Moment hierarchy for the spin-1/2 Heisenberg model on the triangular kagome lattice with centred dodecagons, J = (1, 1, 1, 1)

Spins 1/2 sit on the infinite triangular kagome lattice with centred dodecagons. Its 2D cell has ten sites (A, B1 to B3, C1 to C6), and C4(−1,1) is C4 shifted by (−1,1) cells. Each cell's 30 bonds form four symmetry classes:
class 1, J₁ = 1: B1–C1, B1–C2, B1–C3, B1–C4, B2–C1, B2–C4(−1,1), B2–C5, B2–C6(−1,1), B3–C2(0,−1), B3–C3, B3–C5(0,−1), B3–C6 (making a connected net)
class 2, J₂ = 1: C1–C2, C1–C5, C2–C5, C3–C4, C3–C6, C4–C6 (making triangles)
class 3, J₃ = 1: A–B1, A–B1(−1,0), A–B2, A–B2(0,−1), A–B3, A–B3(−1,1) (spokes, making a connected net)
class 4, J₄ = 1: A–C1, A–C2(−1,0), A–C3, A–C4(−1,0), A–C5(0,−1), A–C6(−1,1) (spokes, making six-arm stars)
H = Σ J Sᵢ·Sⱼ counts each bond once, with ħ = 1. Bound the ground-state energy per site, e.

Bounds and proved ranges are rounded outwards (lower ends down, upper ends up), and a tiny safety margin can shift even round values. Gaps and percentages come from the printed numbers.

Let c₁, c₂, c₃, c₄ be the means of ⟨S·S⟩ over each class. Then e = 1.2 c₁ + 0.6 c₂ + 0.6 c₃ + 0.6 c₄. Squares give a first bound. Their four-spin terms cancel by S×S = iS, and an unbonded pair is given its extreme S·S.
Let S be A's spin, and L₃ the sum over B1, B1(−1,0), B2, B2(0,−1), B3, B3(−1,1) and L₄ the sum over C1, C2(−1,0), C3, C4(−1,0), C5(0,−1), C6(−1,1). For U = −5.6 S − 0.4 L₃ − 0.5 L₄ + iS×(0.9 L₃ + L₄) and V = 2.8 + S·(0.9 L₃ + L₄),
  0 ≤ U†·U + V² = 31.36 + 18.07 S·L₃ + 20.4 S·L₄ + 0.7675 L₃² + 1.75 L₃·L₄ + L₄².
On average S·L₃ = 6c₃, S·L₄ = 6c₄, L₃² ≤ 12, L₃·L₄ ≤ 6 + 12c₁ and L₄² ≤ 12, so 21c₁ + 108.42 c₃ + 122.4 c₄ ≥ −63.07.
Let S be B1's spin, and L₁ the sum over C1, C2, C3, C4 and L₃ the sum over A, A(1,0). For U = −2.9 S − 0.5 L₁ − 0.5 L₃ + iS×(L₁ + L₃) and V = 1.5 + S·(L₁ + L₃),
  0 ≤ U†·U + V² = 8.5575 + 9.7 S·L₁ + 9.7 S·L₃ + L₁² + 2L₁·L₃ + L₃².
On average S·L₁ = 4c₁, S·L₃ = 2c₃, L₁² ≤ 5 + 4c₂, L₁·L₃ ≤ 1 + 4c₄ and L₃² ≤ 2, so 38.8 c₁ + 4c₂ + 19.4 c₃ + 8c₄ ≥ −17.5575.
Let S be C1's spin, and L₁ the sum over B1, B2, L₂ the sum over C2, C5 and L₄ the spin of A. For U = −2.4 S − 0.5 L₁ − 0.5 L₂ − 0.5 L₄ + iS×(L₁ + 0.9 L₂ + L₄) and V = 1.2 + S·(L₁ + 0.9 L₂ + L₄),
  0 ≤ U†·U + V² = 5.76 + 7.6 S·L₁ + 7.17 S·L₂ + 7.6 S·L₄ + L₁² + 1.85 L₁·L₂ + 2L₁·L₄ + 0.8575 L₂² + 1.85 L₂·L₄ + L₄².
On average S·L₁ = 2c₁, S·L₂ = 2c₂, S·L₄ = c₄, L₁² ≤ 2, L₁·L₂ ≤ 0.5 + 2c₁, L₁·L₄ = 2c₃, L₂² = 1.5 + 2c₂, L₂·L₄ ≤ 0.5 and L₄² = 0.75, so 18.9 c₁ + 16.055 c₂ + 4c₃ + 7.6 c₄ ≥ −11.64625.
Multiplying by 0.001918, 0.0133 and 0.03406 and adding gives e ≥ −0.75116 + R, with the remainder R = −0.00006 c₁ − 0.00004 c₂ − 0.00221 c₃ − 0.00002 c₄ (rounded away from zero). Since c₁ ≤ 1/4, c₂ ≤ 1/4, c₃ ≤ 1/4 and c₄ ≤ 1/4, R ≥ −0.00059. So e ≥ −0.7518.

Any state bounds e from above. These repeat a unit along the given cell vectors, perhaps with commuting or disjoint gates on top, so that interval arithmetic can evaluate them on the infinite lattice.
optimized unit | repeated by | e ≤
20 unentangled spins | (1,0) (1,−2) | −0.3231
20 spins with 60 commuting gates exp(−iθSᶻSᶻ), one a bond, in local axes | (1,0) (1,−2) | −0.4548
one 16-site and one 4-site cluster | (1,0) (1,−2) | −0.4711
one 10-site cluster joined by two 4-site gates | (1,0) (0,1) | −0.4852

The matrix ⟨P†Q⟩ over any list of operators is positive semidefinite in every state. A ground state averaged over symmetries keeps its energy, so entries can be equated under translations and 12 point operations, and many vanish or coincide by spin symmetries and time reversal. Optimizing over the remaining entries, or moments, is a semidefinite program, whose dual certificate is verified in interval arithmetic. Lists are centred on A, B1 and C1, with 1 included, and reach is the sum of an operator's sites' distances from the centre, in bonds. For example, with A, B1, C1 as sites 0 to 2, the matrix's real part, summed over components, includes
P \ Q | S₀ | S₁ | S₂ | iS₀×S₁ | iS₀×S₂
S₀ | 3/4 | c₃ | c₄ | −c₃ | −c₄
S₁ | c₃ | 3/4 | c₁ | c₃ | 0
S₂ | c₄ | c₁ | 3/4 | 0 | c₄
iS₀×S₁ | −c₃ | c₃ | 0 | 3/8 − (1/2)c₃ | (1/2)c₁
iS₀×S₂ | −c₄ | 0 | c₄ | (1/2)c₁ | 3/8 − (1/2)c₄

rung | operators added (how many at each centre) | moments | e ≥ | relative gap to −0.4852 | uncertified c₁, c₂, c₃, c₄ | seconds
1 | Sᵢ to reach 1 (13+7+6) | 16 | −1.0224 | 111% | −0.34, −0.29, −0.31, −0.42 | <0.1
2 | Sᵢ to reach 2 (31+27+20) | 59 | −1.0224 | 111% | −0.34, −0.29, −0.31, −0.42 | <0.1
3 | Sᵢ·Sⱼ on bonds to reach 2 (24+12+10) | 92 | −0.7501 | 55% | −0.25, −0.25, −0.25, −0.25 | <0.1
4 | Sᵢ×Sⱼ on bonds to reach 3 (54+38+29) | 412 | −0.6089 | 25% | −0.23, −0.22, −0.14, −0.19 | 0.2
5 | rank-2 SᵢSⱼ on bonds to reach 2 (24+12+10) | 412 | −0.6089 | 25% | −0.23, −0.22, −0.14, −0.19 | 0.1
6 | products of spins two steps apart to reach 2 (216+87+57) | 1384 | −0.5964 | 23% | −0.24, −0.22, −0.13, −0.17 | 2
7 | Sᵢ·Sⱼ on bonds to reach 4 (72+58+43); Sᵢ×Sⱼ on bonds to reach 4 (72+58+43); rank-2 SᵢSⱼ on bonds to reach 4 (72+58+43); three-spin products to reach 3 (432+188+136) | 3911 | −0.5695 | 17% | −0.22, −0.21, −0.13, −0.16 | 29
Rank 2 is the symmetric traceless part of the tensor product, and pairs two steps apart get all three products. Three-spin products live on connected triples, as Sᵢ(Sⱼ·Sₖ) and Sᵢ·(Sⱼ×Sₖ). The levels of a four-arm star require c₃ + 3c₄ ≥ −1.5, but rungs 1 and 2 have −1.57 and −1.57. Rung 3 has −1.00.

Starting from rung 6's −0.5964, each group of operators is either dropped or extended by one shell, and the extensions' gains were used to choose rung 7:
operators | e ≥ if dropped | next reach (how many) | moments | e ≥ if extended
Sᵢ | −0.6079 | 3 (79+51+48) | 1456 | −0.5885
Sᵢ·Sⱼ on bonds | −0.5983 | 3 (54+38+29) | 1682 | −0.5952
Sᵢ×Sⱼ on bonds | −0.6077 | 4 (72+58+43) | 1920 | −0.5954
rank-2 SᵢSⱼ on bonds | −0.5965 | 3 (54+38+29) | 1682 | −0.5963
products of spins two steps apart | −0.6089 | 3 (324+207+141) | 2952 | −0.5940
three-spin products | absent | 2 (264+60+40) | 1384 | −0.5809
Dropping products of spins two steps apart costs most, 0.0125 or 11% of that rung's gap. Of the extensions that were run, that of three-spin products gains most, 0.0155 or 14% of that rung's gap. Adding Sᵢ·Sⱼ on bonds gained 0.2723 at first, but only 0.0019 of that is lost by dropping them now.

Rung 7 raises the −0.7518 worked out above to −0.5695, with a separate certificate that isn't printed. So −0.5695 ≤ e ≤ −0.4852, which is 0.1621 to 0.2464 below the unentangled state's −0.3231. Minimizing and maximizing a mean under rung 6 and e ≤ −0.4852 bounds it too.
symmetry-averaged mean | rung 7, uncertified | best trial state | proved range
c₁ | −0.219 | −0.181 | −0.340 to −0.059
c₂ | −0.212 | −0.234 | −0.251 to 0.092
c₃ | −0.135 | −0.193 | not run
c₄ | −0.164 | −0.019 | −0.330 to 0.153
S·S on A–C2 (2 steps) | 0.105 | not run | −0.138 to 0.193
S·S on A–A(1,0) (2 steps) | 0.031 | not run | ≥ −0.250
S·S on A–B1(0,−1) (3 steps) | −0.152 | not run | ≥ −0.464
S·S on A–C3(0,1) (3 steps) | 0.079 | not run | not run
S·S on A–C4(0,1) (4 steps) | −0.080 | not run | not run

At other values of J₂, rung 6 and a state with commuting gates, its repeating unit and angles chosen afresh for each row, give these bounds, beside the rung's uncertified means:
J₂ | e ≥ | e ≤ | relative gap | c₁ | c₂ | c₃ | c₄ | S·S on A–C2
0.25 | −0.5283 | −0.4501 | 17% | −0.31 | 0.01 | −0.03 | −0.23 | 0.10
0.5 | −0.5415 | −0.4353 | 24% | −0.28 | −0.14 | −0.07 | −0.22 | 0.13
0.75 | −0.5657 | −0.4390 | 29% | −0.26 | −0.19 | −0.10 | −0.19 | 0.12
1.25 | −0.6312 | −0.4826 | 31% | −0.22 | −0.24 | −0.15 | −0.15 | 0.11
1.5 | −0.6675 | −0.5197 | 28% | −0.22 | −0.24 | −0.16 | −0.15 | 0.10
2 | −0.7414 | −0.5912 | 25% | −0.22 | −0.25 | −0.16 | −0.14 | 0.10